Moment hierarchy for the spin-1/2 Heisenberg model on the frustrated bilayer kagome lattice, J = (1, 1, 1)

Spins 1/2 sit on the infinite frustrated bilayer kagome lattice. Its 2D cell has six sites (A1 to A6), and A3(−1,1) is A3 shifted by (−1,1) cells. Each cell's 27 bonds form three symmetry classes:
class 1, J₁ = 1: A1–A3, A1–A3(−1,1), A1–A5, A1–A5(0,1), A2–A4, A2–A4(1,−1), A2–A6, A2–A6(1,0), A3–A5, A3–A5(1,0), A4–A6, A4–A6(0,1) (in a layer, making separate nets)
class 2, J₂ = 1: A1–A4, A2–A3, A5–A6 (rungs, making dimers)
class 3, J₃ = 1: A1–A2, A1–A2(−1,1), A1–A6, A1–A6(0,1), A2–A5, A2–A5(1,0), A3–A4, A3–A4(1,−1), A3–A6, A3–A6(1,0), A4–A5, A4–A5(0,1) (diagonals between the layers, making a connected net)
H = Σ J Sᵢ·Sⱼ counts each bond once, with ħ = 1. Bound the ground-state energy per site, e.

Bounds and proved ranges are rounded outwards (lower ends down, upper ends up), and a tiny safety margin can shift even round values. Gaps and percentages come from the printed numbers.

Let c₁, c₂, c₃ be the means of ⟨S·S⟩ over each class. Then e = 2c₁ + 0.5 c₂ + 2c₃. Squares give a first bound. Their four-spin terms cancel by S×S = iS, and an unbonded pair is given its extreme S·S.
Let S be A1's spin, and L₁ the sum over A3, A3(−1,1), A5, A5(0,1), L₂ the spin of A4 and L₃ the sum over A2, A2(−1,1), A6, A6(0,1). For U = −1.8 S − 0.3 L₁ − 0.5 L₂ − 0.3 L₃ + iS×(0.6 L₁ + L₂ + 0.6 L₃) and V = 0.9 + S·(0.6 L₁ + L₂ + 0.6 L₃),
  0 ≤ U†·U + V² = 3.24 + 3.6 S·L₁ + 5.2 S·L₂ + 3.6 S·L₃ + 0.36 L₁² + 1.2 L₁·L₂ + 0.72 L₁·L₃ + L₂² + 1.2 L₂·L₃ + 0.36 L₃².
On average S·L₁ = 4c₁, S·L₂ = c₂, S·L₃ = 4c₃, L₁² ≤ 5 + 4c₁, L₁·L₂ = 4c₃, L₁·L₃ ≤ 2 + 4c₂ + 4c₃, L₂² = 0.75, L₂·L₃ = 4c₁ and L₃² ≤ 5 + 4c₁, so 22.08 c₁ + 8.08 c₂ + 22.08 c₃ ≥ −9.03.
Multiplying by 0.09058 gives e ≥ −0.81794 + R, with the remainder R = −0.000007 c₁ − 0.23189 c₂ − 0.000007 c₃ (rounded away from zero). Since c₁ ≤ 1/4, c₂ ≤ 1/4 and c₃ ≤ 1/4, R ≥ −0.05798. So e ≥ −0.8760.

Any state bounds e from above. These repeat a unit along the given cell vectors, perhaps with commuting or disjoint gates on top, so that interval arithmetic can evaluate them on the infinite lattice.
optimized unit | repeated by | e ≤
six unentangled spins | (1,0) (0,1) | −0.375 + 10⁻⁶
six spins with 27 commuting gates exp(−iθSᶻSᶻ), one a bond, in local axes | (1,0) (0,1) | −0.5039
one 16-site and one 8-site cluster | (2,−4) (1,0) | −0.4768
one 16-site and one 8-site cluster joined by five 4-site gates | (2,−2) (1,1) | −0.5217

The matrix ⟨P†Q⟩ over any list of operators is positive semidefinite in every state. A ground state averaged over symmetries keeps its energy, so entries can be equated under translations and 24 point operations, and many vanish or coincide by spin symmetries and time reversal. Optimizing over the remaining entries, or moments, is a semidefinite program, whose dual certificate is verified in interval arithmetic. The list is centred on A1, with 1 included, and reach is the sum of an operator's sites' distances from the centre, in bonds. For example, with A1, A3, A4 as sites 0 to 2, the matrix's real part, summed over components, includes
P \ Q | S₀ | S₁ | S₂ | iS₀×S₁ | iS₀×S₂
S₀ | 3/4 | c₁ | c₂ | −c₁ | −c₂
S₁ | c₁ | 3/4 | c₃ | c₁ | 0
S₂ | c₂ | c₃ | 3/4 | 0 | c₂
iS₀×S₁ | −c₁ | c₁ | 0 | 3/8 − (1/2)c₁ | (1/2)c₃
iS₀×S₂ | −c₂ | 0 | c₂ | (1/2)c₃ | 3/8 − (1/2)c₂

rung | operators added (how many) | moments | e ≥ | relative gap to −0.5217 | uncertified c₁, c₂, c₃ | seconds
1 | Sᵢ to reach 1 (10) | 7 | −1.1251 | 116% | −0.38, 0.75, −0.38 | <0.1
2 | Sᵢ to reach 3 (54) | 41 | −1.1251 | 116% | −0.38, 0.75, −0.38 | <0.1
3 | Sᵢ·Sⱼ on bonds to reach 3 (61) | 159 | −0.7578 | 45% | −0.22, 0.25, −0.22 | <0.1
4 | Sᵢ×Sⱼ on bonds to reach 4 (85) | 492 | −0.6725 | 29% | −0.20, 0.25, −0.20 | 0.2
5 | rank-2 SᵢSⱼ on bonds to reach 3 (61) | 492 | −0.6725 | 29% | −0.20, 0.25, −0.20 | 0.2
6 | products of spins two steps apart to reach 2 (96) | 1021 | −0.6668 | 28% | −0.20, 0.25, −0.20 | 1
7 | three-spin products to reach 2 (144) | 1331 | −0.6441 | 23% | −0.19, 0.25, −0.19 | 3
8 | Sᵢ·Sⱼ on bonds to reach 7 (283); Sᵢ×Sⱼ on bonds to reach 6 (203); rank-2 SᵢSⱼ on bonds to reach 7 (283); products of spins two steps apart to reach 4 (456) | 6768 | −0.6293 | 21% | −0.19, 0.25, −0.19 | 200
Rank 2 is the symmetric traceless part of the tensor product, and pairs two steps apart get all three products. Three-spin products live on connected triples, as Sᵢ(Sⱼ·Sₖ) and Sᵢ·(Sⱼ×Sₖ). The levels of a bond require −c₂ ≥ −0.25, but rungs 1 and 2 have −0.75 and −0.75. Rung 3 has −0.25.

Starting from rung 7's −0.6441, each group of operators is either dropped or extended by one shell, and the extensions' gains were used to choose rung 8:
operators | e ≥ if dropped | next reach (how many) | moments | e ≥ if extended
Sᵢ | −0.6537 | 4 (90) | 1995 | −0.6441
Sᵢ·Sⱼ on bonds | −0.6442 | 4 (85) | 1464 | −0.6441
Sᵢ×Sⱼ on bonds | −0.6539 | 5 (149) | 1983 | −0.6318
rank-2 SᵢSⱼ on bonds | −0.6441 | 4 (85) | 1464 | −0.6441
products of spins two steps apart | −0.6497 | 3 (240) | 1979 | −0.6407
three-spin products | −0.6668 | not run | – | –
Dropping three-spin products costs most, 0.0227 or 19% of that rung's gap. Of the extensions that were run, that of Sᵢ×Sⱼ on bonds gains most, 0.0123 or 10% of that rung's gap. Adding Sᵢ·Sⱼ on bonds gained 0.3673 at first, but only 0.0001 of that is lost by dropping them now.

Rung 8 raises the −0.8760 worked out above to −0.6293, with a separate certificate that isn't printed. So −0.6293 ≤ e ≤ −0.5217, which is 0.1467 to 0.2543 below the unentangled state's −0.375. Diagonalizing 18 sites with periods (1,1) (1,−2) gives an uncertified −0.6067. Minimizing and maximizing a mean under rung 7 and e ≤ −0.5217 bounds it too.
symmetry-averaged mean | rung 8, uncertified | best trial state | proved range
c₁ | −0.189 | −0.159 | −0.239 to 0.063
c₂ | 0.250 | 0.228 | ≥ −0.216
c₃ | −0.189 | −0.159 | −0.311 to −0.005
S·S on A1–A3(−1,0) (2 steps) | 0.063 | not run | −0.189 to 0.247
S·S on A1–A1(0,1) (2 steps) | 0.062 | not run | −0.202 to 0.247
S·S on A1–A1(1,0) (3 steps) | −0.022 | not run | ≥ −0.494
S·S on A1–A4(1,0) (3 steps) | −0.022 | not run | not run
S·S on A1–A1(1,1) (4 steps) | 0.018 | not run | not run

At other values of J₃, rung 7 and a state with commuting gates, its repeating unit and angles chosen afresh for each row, give these bounds, beside the rung's uncertified means:
J₃ | e ≥ | e ≤ | relative gap | c₁ | c₂ | c₃ | S·S on A1–A3(−1,0)
0.25 | −0.5696 | −0.4545 | 25% | −0.20 | −0.46 | 0.11 | 0.05
0.5 | −0.5218 | −0.4093 | 27% | −0.21 | −0.30 | 0.06 | 0.04
0.75 | −0.5533 | −0.4321 | 28% | −0.21 | 0.22 | −0.16 | 0.06
1.25 | −0.7430 | −0.5867 | 27% | −0.17 | 0.24 | −0.21 | 0.07
1.5 | −0.8574 | −0.6748 | 27% | −0.09 | 0.14 | −0.25 | 0.08
2 | −1.1427 | −0.9890 | 16% | 0.05 | −0.01 | −0.31 | 0.11